Bounds on BeLiH⁶⁺ (line with spacings R and 2R, R = 1 bohr) carried over from other molecules

Two electrons move in the continuum around fixed nuclei: Li, Be and H lie on a line in that order, with spacings R and 2R, where R = 1. In atomic units Ĥ = h₁ + h₂ + 1/r₁₂, with h = −∇²/2 − 3/r_Li − 4/r_Be − 1/r_H. Energies omit the nuclear repulsion, 12/1 + 4/2 + 3/3 = 15. The point group is C∞v, of whose rotations about the z axis only multiples of 45° are used to sort the states. How well do certified results for other charges and sizes bound the energy E of its lowest singlet and triplet, with no new integral?

Bounds are rounded outwards (lower ones down, upper ones up), with L/κ and its weighted sum rounded down and the cost of missing charge up. Percentages come from the printed numbers.

Let another molecule have the certified lower bound L, and fit on some of these centres when enlarged κ times. Scaling gives κT − ΣZ/r + 1/r₁₂ ≥ L/κ with its charges Z, where T is the kinetic energy. From a library of solved molecules of comparable charge and size, a linear program picks some, with weights w that use no more repulsion than Ĥ has (Σw ≤ 1), and leave a share t = 1 − Σwκ ≥ 0 of T. If charges totalling z are missing once w is rounded down, they and tT are bounded like a hydrogenic atom, which costs z²/t for singlets and 5z²/(8t) for triplets. Then E is at least Σ wL/κ less that cost. Each row names a molecule, its charges and the centres that it is put on, and κ is the first two centres' distance here over that in the molecule (rounded up if irrational).

singlets of diatomics | L | κ | Z at Li | Z at Be | Z at H | L/κ | w
Li₂⁴⁺ (3, 3) on Li, Be | −13.512 | 1/1.25 = 0.8 | 3 | 3 | 0 | −16.890 | 1/3
Be₂⁶⁺ (4, 4) on Li, Be | −23.854 | 1/1 = 1 | 4 | 4 | 0 | −23.854 | 0.5
C₂¹⁰⁺ (6, 6) on Be, H | −44.857 | 2/1.25 = 1.6 | 0 | 6 | 6 | −28.036 | 1/24
C₂¹⁰⁺ (6, 6) on Be, H | −43.354 | 2/1.5 = 4/3 | 0 | 6 | 6 | −32.516 | 0.125
weighted sum |  | 1 | 3 | 4 | 1 | −22.7897 | 1

No charge is missing, so E ≥ −22.7897.

singlets of up to three centres | L | κ | Z at Li | Z at Be | Z at H | L/κ | w
LiHeH⁴⁺ (2, 3, 1) on Li, Be, H | −11.500 | 1/1.25 = 0.8 | 2 | 3 | 1 | −14.375 | 0.5
BeHe₂⁶⁺ (2, 4, 2) on Li, Be, H | −19.751 | 1/1 = 1 | 2 | 4 | 2 | −19.751 | 0.193
BeLiHe⁷⁺ (3, 4, 2) on Li, Be, H | −24.327 | 1/0.8 = 1.25 | 3 | 4 | 2 | −19.462 | 0.056
CB⁹⁺ (6, 5) on Be, Li | −51.191 | 1/0.6 = 5/3 | 5 | 6 | 0 | −30.715 | 0.056
C₂¹⁰⁺ (6, 6) on Li, Be | −50.861 | 1/0.8 = 1.25 | 6 | 6 | 0 | −40.689 | 0.193
weighted sum |  | 11971/12000 | 2.992 | 3.99 | 0.998 | −21.6624 | 0.998

With z = 0.008 + 0.01 + 0.002 and t = 29/12000, E ≥ −21.6624 − 0.1656 = −21.8280. From above, the library's best singlet trial function for this shape, that of LiHeH⁴⁺ (2, 3, 1) on Li, Be, H, with κ = 0.8, has T ≤ 7.011, 1/r₁₂ ≤ 1.452 and Σ1/r ≥ 2.008 at Li, 5.063 at Be and 0.754 at H, so E ≤ 7.011/0.8² + (1.452 − 3·2.008 − 4·5.063 − 0.754)/0.8 ≤ −21.017.

triplets of diatomics | L | κ | Z at Li | Z at Be | Z at H | L/κ | w
Li₂⁴⁺ (3, 3) on Li, Be | −12.860 | 1/1.25 = 0.8 | 3 | 3 | 0 | −16.075 | 0.037
BeLi⁵⁺ (4, 3) on Be, H | −14.909 | 2/2.5 = 0.8 | 0 | 4 | 3 | −18.637 | 0.195
Be₂⁶⁺ (4, 4) on Li, Be | −22.842 | 1/1 = 1 | 4 | 4 | 0 | −22.842 | 0.684
B₂⁸⁺ (5, 5) on Li, H | −29.508 | 3/2 = 1.5 | 5 | 0 | 5 | −19.672 | 0.03
NB¹⁰⁺ (7, 5) on Be, H | −45.865 | 2/1.25 = 1.6 | 0 | 7 | 5 | −28.666 | 0.052
weighted sum |  | 0.9978 | 2.997 | 3.991 | 0.995 | −21.9338 | 0.998

With z = 0.003 + 0.009 + 0.005 and t = 0.0022, E ≥ −21.9338 − 0.0822 = −22.0160.

triplets of up to three centres | L | κ | Z at Li | Z at Be | Z at H | L/κ | w
BeHe₂⁶⁺ (2, 4, 2) on Li, Be, H | −16.158 | 1/1 = 1 | 2 | 4 | 2 | −16.158 | 0.5
Be₂⁶⁺ (4, 4) on Li, Be | −22.842 | 1/1 = 1 | 4 | 4 | 0 | −22.842 | 0.5
weighted sum |  | 1 | 3 | 4 | 1 | −19.5000 | 1

No charge is missing, so E ≥ −19.5000. From above, the library's best triplet trial function for this shape, that of BLiH⁷⁺ (3, 5, 1) on Li, Be, H, with κ = 1.25, has T ≤ 19.587, 1/r₁₂ ≤ 1.227 and Σ1/r ≥ 4.573 at Li, 6.432 at Be and 1.056 at H, so E ≤ 19.587/1.25² + (1.227 − 3·4.573 − 4·6.432 − 1.056)/1.25 ≤ −18.885.

Solving this system directly shows the losses. In brackets is each bound's distance from the direct upper bound, relative to the ionization energy (the ion's ground energy, from a separate trial function, less this level's upper bound: −11.639 + 21.129 = 9.490 for ¹Σ⁺, −11.639 + 19.038 = 7.399 for ³Σ⁺):

spin | direct enclosure | direct, without electron repulsion | carried lower bounds | carried upper bound
singlet | [−21.1293423, −21.1293051] | −23.284 (23%) | −22.7897 (17%), −21.8280 (7.4%) | −21.017 (1.2%)
triplet | [−19.0389140, −19.0388821] | −20.050 (14%) | −22.0160 (40%), −19.5000 (6.2%) | −18.885 (2.1%)

The carried bounds alone put the triplet at least 1.5170 above the singlet.